The equation of state of the pair-hopping model on a chain with hexagons and four sites per cell

Spin-½ electrons move on an infinite one-dimensional lattice with sites A, B, C and D in each cell. Each cell's bonds, with the far end's cell offset in brackets, are of five types:
  α: A–C
  β: A–D
  γ: B–D
  δ: B–B(1)
  ζ: C–D(1), D–C(1)
Coordination numbers are 2 for A, 3 for B and C, and 4 for D.

  H = Σ_bonds [−t T_ij − W P_ij] + Σ_sites U d_i,

with T_ij = Σ_σ (c†_iσ c_jσ + h.c.), n_i = n_i↑ + n_i↓, d_i = n_i↑ n_i↓ and P_ij = c†_i↑ c†_i↓ c_j↓ c_j↑ + h.c. Here t = 1, W = 2 and U = 4. Let e(n) be the ground-state energy per site at n electrons per site. What do bounds on it prove about the chemical potential, the charge gap at n = 3/4 and phase separation?

Bounds are rounded outwards (lower ones down, upper ones up), and the lines' intercepts down. Percentages come from the printed numbers.

Lower bounds come from Anderson's argument. In a symmetry-averaged state equivalent terms have equal means, so one cell of H − μ Σ n_i has the same mean as any cluster operator h with the same total coefficient for each type of term. That mean is at least the lowest level of h over all particle numbers, or the sum of these if several clusters share h. The coefficients are optimized on the sites A0 C0 D0 D1 (I) and B0 B1 D1 B2 (II), and then on B0 C0 A1 B1 C1 D1 B2 C2, there with T_ij and S_i·S_j allowed on further pairs (S_i the spin at i), in 5 s a point. Sites are named by position, so B1 is site B of cell 1. Upper bounds are from matrix-product states of bond dimension up to 56. The gap between the two is given relative to the energy that the upper bound gains over uncorrelated sites, filled at random so as to minimize just the on-site terms.

At n = 3/4, with sites numbered from 1 as listed, the coefficients on four sites, at μ = −1.23, round to
  h on I = −T_12 − T_13 − 2 T_24 − 2 P_12 − 2 P_13 − 4 P_24 + 4 d_1 + 4 d_2 + 1.07 d_3 + 1.87 d_4 + 1.23 n_1 + 1.23 n_2 + 0.53 n_3 + 1.06 n_4.
  h on II = −T_23 − (T_12 + T_24)/2 − 2 P_23 − 2(P_12 + P_24)/2 + 0.43(d_1 + d_4)/2 + 3.57 d_2 + 1.06 d_3 − 0.11(n_1 + n_4)/2 + 1.34 n_2 − 0.36 n_3.
With 0, 1, 2, … electrons the lowest levels are about 0.00, −1.15, −2.935, −2.931, −2.926, 0.49, 5.09, 12.13, 19.04 on I; 0.00, −0.94, −2.037, −2.035, −2.034, −1.91, −1.77, 1.57, 6.80 on II. The proved minima give e ≥ [−2.9351 − 2.0371 − 1.23 × 3]/4 ≥ −2.166. A separate certificate, not shown, has less rounded coefficients, and its own minima over all particle numbers give −2.164.

The table's other lower bounds, including all those on 8 sites, come from separate certificates that are not shown. Unless stated otherwise, what follows uses the better lower bound in each row. Each certificate holds at every density, as a line of slope μ below e(n).
n | lower bound, 4 sites | lower bound, 8 sites | upper bound | uncorrelated sites | gap | the better bound's line
1/4 | −0.869 | −0.836 | −0.663 | 0 | 26% | −0.013 − 3.293n
1/2 | −1.705 | −1.333 | −1.012 | 0 | 32% | −0.533 − 1.6n
3/4 | −2.164 | −1.559 | −1.124 | 0 | 39% | −1.295 − 0.353n
1 | −2.174 | −1.434 | −1.049 | 0 | 37% | −3.434 + 2n
5/4 | −1.164 | −0.559 | −0.125 | 1.000 | 39% | −6.001 + 4.353n
3/2 | 0.295 | 0.667 | 0.988 | 2.000 | 32% | −7.733 + 5.6n
7/4 | 2.131 | 2.164 | 2.337 | 3.000 | 26% | −10.599 + 7.293n
Exactly, e(0) = 0 and e(2) = 4.

Since e is convex, its slopes on either side of n lie between those of any chords to a lower and a higher density. The best chords give:
  n = 1/4: μ ≥ (−0.836 − 0)/0.25 ≥ −3.35 and μ ≤ (−1.012 + 0.836)/0.25 ≤ −0.70
  n = 1/2: μ ≥ (−1.333 − 0)/0.5 ≥ −2.67 and μ ≤ (−1.049 + 1.333)/0.5 ≤ 0.57
  n = 3/4: μ ≥ (−1.559 + 0.663)/0.5 ≥ −1.80 and μ ≤ (−1.049 + 1.559)/0.25 ≤ 2.04
  n = 1: μ ≥ (−1.434 + 1.012)/0.5 ≥ −0.85 and μ ≤ (0.988 + 1.434)/0.5 ≤ 4.85
  n = 5/4: μ ≥ (−0.559 + 1.049)/0.25 ≥ 1.96 and μ ≤ (2.337 + 0.559)/0.5 ≤ 5.80
  n = 3/2: μ ≥ (0.667 + 1.049)/0.5 ≥ 3.43 and μ ≤ (4 − 0.667)/0.5 ≤ 6.67
  n = 7/4: μ ≥ (2.164 − 0.988)/0.25 ≥ 4.70 and μ ≤ (4 − 2.164)/0.25 ≤ 7.35
The charge gap at n = 3/4, the jump of the slope, is at most 2.04 + 1.80 = 3.84. Chords cannot show that it is positive.

If two densities coexist, e is linear between them. That rules out these pairs, and any that enclose them:
  0 and 3/4: mixed with weights 2/3 and 1/3, they have energy at least −0.520, but e(1/4) ≤ −0.663;
  1/2 and 5/4: mixed with weights 1/3 and 2/3, they have energy at least −0.817, but e(1) ≤ −1.049;
  3/4 and 3/2: mixed with weights 2/3 and 1/3, they have energy at least −0.817, but e(1) ≤ −1.049;
  5/4 and 2: mixed with weights 1/3 and 2/3, they have energy at least 2.480, but e(7/4) ≤ 2.337.

At a given μ the density minimizes e − μn. A line a + sn and a trial value Φ of e − μn then require a + (s − μ)n ≤ Φ.
  At μ = −1 the state with n = 1/2 reaches −0.512, so n ≥ (−0.512 + 0.013)/(−3.293 + 1) ≥ 0.21 and n ≤ (−0.512 + 3.434)/(2 + 1) ≤ 0.98.
  At μ = 1 the state with n = 1 reaches −2.049, so n ≥ (−2.049 + 0.533)/(−1.6 − 1) ≥ 0.58 and n ≤ (−2.049 + 6.001)/(4.353 − 1) ≤ 1.18.
  At μ = 3 the state with n = 1 reaches −4.049, so n ≥ (−4.049 + 1.295)/(−0.353 − 3) ≥ 0.82 and n ≤ (−4.049 + 7.733)/(5.6 − 3) ≤ 1.42.
  At μ = 5 the state with n = 3/2 reaches −6.512, so n ≥ (−6.512 + 3.434)/(2 − 5) ≥ 1.02 and n ≤ (−6.512 + 10.599)/(7.293 − 5) ≤ 1.79.